Quantum free energy of scalar vibrations on a three-dimensional net with coordination 3, 4, 5 and 6 at T = 1/8

The infinite net has sites A, B, C and D in each cell (r₁,r₂,r₃). The bonds are A–C, A–C(1,0,0), A–C(0,0,−1), A–D, A–D(1,0,0), A–D(0,0,−1), B–C, B–D(−1,1,0), B–D(0,1,−1) and their translates, where a bare letter means cell 0. Each site has one displacement u, with mass 1 and a pinning energy (1/2)u². Bonds have energy ½κ(u − u′)², with κ = 1 on every bond. With ħ and Boltzmann's constant 1, bound W, the excess of the quantum over the classical free energy per mode.

Bounds are rounded outwards (lower ones down, upper ones up), and the gaps between them come from the printed numbers.

W is the mean of g = T ln(sinh y/y), y = 4√x, over the eigenvalues x = ω² of D, the matrix of force constants. As a sum of T ln(1 + x/ν²) over Matsubara frequencies ν, g(x) has derivatives of alternating sign. The absolute entries of D map the site weights (7, 2, 4, 5) to (76, 22, 43, 55), at most 11 times as much, so x ≤ 11, and pinning gives x ≥ 1.

Summing the squares in a row of Dᵏ gives the diagonal of D²ᵏ.
At A, D²: 7² + 6×1² = 55; D⁴: 55² + 3×13² + 3×12² + 6×2² + 9×1² = 3997; D⁶: 460² + 3×139² + 3×120² + 6×39² + 6×17² + 3×16² + 5² + 5×4² + 2×3² + 10×2² + 15×1² = 324569.
At B, D²: 4² + 3×1² = 19; D⁴: 19² + 2×10² + 9² + 11×1² = 653; D⁶: 105² + 2×83² + 67² + 6×17² + 3×16² + 2×14² + 3×3² + 4×2² + 32×1² = 32261.
At C, D²: 5² + 4×1² = 29; D⁴: 29² + 3×12² + 9² + 3² + 14×1² = 1377; D⁶: 190² + 3×120² + 67² + 54² + 6×18² + 6×17² + 2×15² + 3×4² + 2×3² + 8×2² + 22×1² = 90953.
At D, D²: 6² + 5×1² = 41; D⁴: 41² + 3×13² + 2×10² + 3² + 16×1² = 2413; D⁶: 305² + 3×139² + 2×83² + 54² + 6×19² + 6×18² + 2×16² + 2×15² + 5² + 2×4² + 3×3² + 6×2² + 25×1² = 172887.

For k = 0, 1, …, the moments mₖ = ⟨xᵏ⟩ begin 1, 11/2, 36, 265, 2110, 35481/2, 310335/2, 2796245/2. The means of (11 − x)xᵏ begin 11/2, 49/2, 131, 805, 10939/2, 39978. Those of (x − 1)xᵏ begin 9/2, 61/2, 229, 1845, 31261/2, 137427, and with both factors 19, 213/2, 674, 9329/2.

A Gauss, Radau or Lobatto rule replaces the spectrum by a few weighted nodes with the same moments up to order K, fixing none, one or both ends of x's range as nodes. The others are the roots of a polynomial that is orthogonal under the weight which vanishes at those ends. The rule integrates a Hermite interpolant of g, whose remainder has one sign, so rules with a node at 1 give lower bounds and the others upper bounds.
K = 1: Lobatto gives (11/20) g(1) + (9/20) g(11) ≈ 0.1320 + 0.5618, so W ≥ 0.693.
   Gauss gives g(11/2), so W ≤ 0.807.
K = 2: Radau gives (23/104) g(1) + (81/104) g(61/9) ≈ 0.053 + 0.718, so W ≥ 0.771.
   Radau gives (121/144) g(49/11) + (23/144) g(11) ≈ 0.5899 + 0.1994, so W ≤ 0.790.
K = 3: Lobatto gives (481/3500) g(1) + 0.76477 g(213/38) + (401/4100) g(11) ≈ 0.0330 + 0.6241 + 0.1221, so W ≥ 0.7792.
   Gauss, from the roots of 23x² − 268x + 646, gives 0.56737 g(3.4061) + 0.43263 g(8.2461) ≈ 0.3326 + 0.4517, so W ≤ 0.7843.
K = 4: Radau, from the roots of 401x² − 5272x + 15326, gives 0.07327 g(1) + 0.61223 g(4.3392) + 0.3145 g(8.808) ≈ 0.01759 + 0.42236 + 0.34218, so W ≥ 0.7821.
   Radau, from the roots of 481x² − 4872x + 10246, gives 0.4432 g(2.979) + 0.50527 g(7.1494) + 0.051565 g(11) ≈ 0.2370 + 0.4821 + 0.0644, so W ≤ 0.7835.
K = 5: Lobatto, from the roots of 5855x² − 67378x + 169973, gives 0.047114 g(1) + 0.51333 g(3.7348) + 0.40266 g(7.7730) + 0.036894 g(11) ≈ 0.011309 + 0.320316 + 0.405039 + 0.046063, so W ≥ 0.78272.
   Gauss, from the roots of 1532x³ − 27483x² + 146388x − 221726, gives 0.32399 g(2.5993) + 0.486545 g(5.89557) + 0.189466 g(9.44442) ≈ 0.15762 + 0.41027 + 0.21529, so W ≤ 0.78318.
K = 6: Radau, from the roots of 101289x³ − 1961402x² + 11576293x − 20176463, gives 0.02636 g(1) + 0.397610 g(3.15326) + 0.4292524 g(6.515414) + 0.146777 g(9.69574) ≈ 0.006327 + 0.221136 + 0.385984 + 0.169526, so W ≥ 0.78297.
   Radau, from the roots of 102191x³ − 1660088x² + 8010927x − 11101807, gives 0.264823 g(2.41392) + 0.450341 g(5.23632) + 0.2621674 g(8.594707) + 0.0226685 g(11) ≈ 0.122303 + 0.351601 + 0.280902 + 0.028302, so W ≤ 0.78311.

Gaps are relative to the last row's midpoint, W ≈ 0.783, and some odd K are skipped.
K | W ≥ | W ≤ | gap/W
6 | 0.78297 | 0.78311 | 0.018%
7 | 0.783028 | 0.783079 | 0.0065%
8 | 0.783050 | 0.783069 | 0.0024%
10 | 0.7830593 | 0.7830622 | 0.00037%
12 | 0.78306060 | 0.78306108 | 6.1×10⁻⁵%
These rules and 16 exact moments took 0.09 s. The Wigner–Kirkwood series begins 11/6 − 32/5 + 27136/567 − 432128/945 ≈ −414.0, with growing terms. Over a range of T, K = 8 gives:
T | W ≥ | W ≤
1/2 | 0.388199 | 0.388200
1/4 | 0.596478 | 0.596481
1/8 | 0.783050 | 0.783069
1/16 | 0.919573 | 0.919608
1/32 | 1.009495 | 1.009538

The derivatives of √x and ln x alternate too, so the K = 12 rules put the zero-point energy per mode at 1.1427663 ≤ ⟨ω⟩/2 ≤ 1.1427685. Applied to T ln(2 sinh y), which includes the classical T ln(ω/T), they give the whole free energy per mode, 1.1427660 ≤ f ≤ 1.1427682.